The lowest ¹S level of C⁴⁺, with all forces screened at κ = 3

Two electrons move in continuous space around a fixed nucleus of charge 6. In atomic units,
H = p₁²/2 + p₂²/2 − 6exp(−3r₁)/r₁ − 6exp(−3r₂)/r₂ + exp(−3r₁₂)/r₁₂.
The ¹S sector has L = 0, even parity and symmetry in the positions of 1 and 2. Its continuum starts at E∞, the screened 1s energy of C⁵⁺. Enclose its lowest level E₁, relative to the binding energy B₁ = E∞ − E₁, taking the bound on E₂ from a homotopy.

Bounds and the final range are rounded outwards (lower ends down, upper ends up). Gaps and shortfalls come from the printed numbers, unless stated otherwise.

The start. Dropping exp(−3r₁₂)/r₁₂ leaves H(0), two electrons in −6exp(−3r)/r. Counting nodes in interval arithmetic gives −5.332212789 ≤ E∞ ≤ −5.332212788. Every other orbital lies above −0.10, and twice that exceeds E∞, so below E∞ one electron stays in 1s. Screening raises a level by between 0 and 18:
orbital | Coulomb | screened ≥ | Coulomb + 18
1s | −18.000 | −5.333 | 0
There is no 2s level below −0.1.
Adding E∞, the lowest ¹S levels of H(0) are at least −10.666 (1s²) and −5.433 (all the rest).

The homotopy. H(t) = H(0) + t exp(−3r₁₂)/r₁₂ increases with t, so E₂ ≥ −5.433, which is H(0)'s bound, holds at t = 1 too, with no intermediate step.

Temple and Lehmann. Take the bound on E₂ as ρ = −5.433. No level lies between E₁ and ρ, so (H − E₁)(H + 5.433) ≥ 0. Any ψ with ⟨H⟩ < −5.433 and variance σ² then gives E₁ ≥ ⟨H⟩ − σ²/(−5.433 − ⟨H⟩). Temple's bound uses the lowest Rayleigh–Ritz function, and Lehmann's the function that maximizes the right-hand side, among
ψ = P(Ω) exp(−6r₁ − 4.2r₂) + P(Ω − 2) exp(−13r₁ − 13r₂) + (1 ↔ 2),
where each P(n) is any polynomial of degree n in r₁, r₂, r₁₂ (absent for n < 0). The table gives the Ritz upper bound, that function's variance, the two lower bounds, and the gap from Lehmann to Ritz.
Ω | terms | Ritz | σ² | Temple | Lehmann | gap/B₁ | seconds
0 | 1 | −9.2 | 16.6 | −13.7 | −13.7 | 1.1 | 0.02
1 | 4 | −9.2 | 9.48 | −11.8 | −10.6 | 0.35 | 0.04
2 | 11 | −9.355 | 0.447 | −9.47 | −9.396 | 0.010 | 0.1
3 | 23 | −9.3563 | 0.0773 | −9.377 | −9.3657 | 0.0023 | 0.2
4 | 42 | −9.35653 | 0.00971 | −9.3591 | −9.3579 | 3.4e-4 | 0.6
5 | 69 | −9.35655 | 0.00140 | −9.35691 | −9.35674 | 4.7e-5 | 1
6 | 106 | −9.356555 | 1.67e-4 | −9.356598 | −9.356580 | 6.2e-6 | 2
7 | 154 | −9.35655556 | 3.67e-5 | −9.3565650 | −9.3565604 | 1.2e-6 | 4
At Ω = 2, by the unrounded values, Lehmann gives up about 0.0024 in ⟨H⟩ to cut σ² from 0.447 to 0.169. Interval arithmetic certifies −9.3565604 ≤ E₁ ≤ −9.35655556, and the upper bound gives the scale B₁ ≈ 4.024.

A certificate of 8 terms:
ψ = (1 − 1.9r₂ + 0.35r₁₂ + 1.5r₂² + 4.4r₁² − 0.24r₁₂² − 7.5r₁²r₂ + 5.9r₁²r₂²) exp(−6r₁ − 4.2r₂) + (1 ↔ 2)
has ⟨H⟩ ≈ −9.3499 and σ² ≈ 0.275. Subtracting 0.275/3.9169 gives E₁ ≥ −9.421, which is 0.016 B₁ short of the upper bound. Refitting without each term in turn, with unrounded coefficients, multiplies the shortfall by 210, 24, 11, 5.5, 4.4, 2.6, 4.1, 4.4.

Where the slack in E₁ is. By quadrature, each range of the larger distance holds these shares of the Ritz function's probability and variance:
max(r₁, r₂) | probability at Ω = 6 | σ² at Ω = 2 | σ² at Ω = 6
below 0.08 | 0.2% | 17.3% | 28.3%
0.08 to 0.2 | 9.0% | 55.9% | 21.1%
0.2 to 0.5 | 59.1% | 19.9% | 42.4%
0.5 to 1 | 29.5% | 4.5% | 5.5%
above 1 | 2.2% | 2.4% | 2.7%

What follows. One unit of energy is about 27.211 eV, and the approximate values come from the lower ends. The last 2 columns show how far each lower bound falls short of the best upper one, divided by that level's scale.
k | Bₖ | ≈ Bₖ in eV | H(0) | Lehmann
1 | 4.02434277 to 4.02434762 | 110 | 0.33 | 1.2e-6
Any second ¹S level is bound by at most 0.11.